Stability against breakup of an exciton on a neutral donor with hole mass 2 and electron masses 10 and 1

Four point charges move in continuous three-dimensional space, with H = Σ pᵢ²/2mᵢ + Σᵢ<ⱼ qᵢqⱼ/rᵢⱼ and ħ = 1. Particles 1 to 4 have charges +1, −1, +1, −1 and masses ∞, 10, 2, 1. E is the bottom of the spectrum. Labels such as 12 name groups of particles. Is there a bound state, and by how much?

All bounds are rounded outwards (lower ones down, upper ones up). Percentages come from the printed numbers and, except the first trial function's, are rounded down.

By the HVZ theorem the continuum starts at the lowest breakup into two fragments. A trial energy proves binding only against lower bounds on those. A fragment with no attraction counts as 0, and a pair with attraction −g/r and ν = 1/mᵢ + 1/mⱼ has −g²/(2ν). Triples are bounded below by a verified local energy (Barta) or by their pairs. Upper bounds come from Gaussians or from their own breakups. Rounded outwards:
12: g = 1, ν = 0.1, energy −5
14: g = 1, ν = 1, energy −0.5
23: g = 1, ν = 0.6, energy [−0.833334, −0.833333]
34: g = 1, ν = 1.5, energy [−0.333334, −0.333333]
123: [−5.006760, −5.000000], not shown to be below its pair 12
124: [−5.008000, −5.000000], not shown to be below its pair 12
134: [−0.501780, −0.500000], not shown to be below its pair 14
234: [−0.834750, −0.833333], not shown to be below its pair 23

The breakups are:
fragments | their charges | energy
12 + 34 | 0, 0 | [−5.333334, −5.333333]
124 + 3 | −1, +1 | [−5.008000, −5.000000]
123 + 4 | +1, −1 | [−5.006760, −5.000000]
14 + 23 | 0, 0 | [−1.333334, −1.333333]
234 + 1 | −1, +1 | [−0.834750, −0.833333]
134 + 2 | +1, −1 | [−0.501780, −0.500000]
13 + 24 | +2, −2 | 0
The lowest is 12 + 34.

A first trial function is exp(−Σ aᵢⱼrᵢⱼ²), with a₁₂ = 28, a₁₄ = 0.0019, a₂₃ = 0.0053, a₃₄ = 0.12 and the rest zero. Its kinetic energy is (3/2)Σaν ≈ (3/2)(28 × 0.1 + 0.0019 × 1 + 0.0053 × 0.6 + 0.12 × 1.5) ≈ 4.48. Each ⟨1/r⟩ is √(8/(πΩ)), where Ω is the pair's resistance in a network of conductances aᵢⱼ: Ω₁₂ = 0.03571, Ω₁₃ = 139.5, Ω₁₄ = 143.4, Ω₂₃ = 139.5, Ω₂₄ = 143.4, Ω₃₄ = 8.237. The potential energy is −8.445 + 0.1351 − 0.1333 − 0.1351 + 0.1333 − 0.5560 ≈ −9.00. The total, about −4.52, is 15% short of −5.333334.

Sums of such Gaussians, with every aᵢⱼ locally optimized as a random search adds terms, under a growing cap on their widths, give in ball arithmetic the upper bounds U. Margins are relative, and rounded down.
Gaussians | U | margin below −5.333334 | seconds
1 | −4.5242 | −15.2% | 0.05
3 | −5.2506 | −1.56% | 0.2
8 | −5.3221 | −0.211% | 0.6
20 | −5.332552 | −0.0147% | 1.3
60 | −5.332951 | −0.00719% | 2.8
200 | −5.333275 | −0.00111% | 11

The best U stays 5.8×10⁻⁵ above the fragments' upper bound, with ⟨r₂₄⟩ = 83 in the last trial state. So no binding is found, though these bounds don't exclude it. A separate splitting of H into triples gives E ≥ −5.348, so the binding energy is at most 0.0147.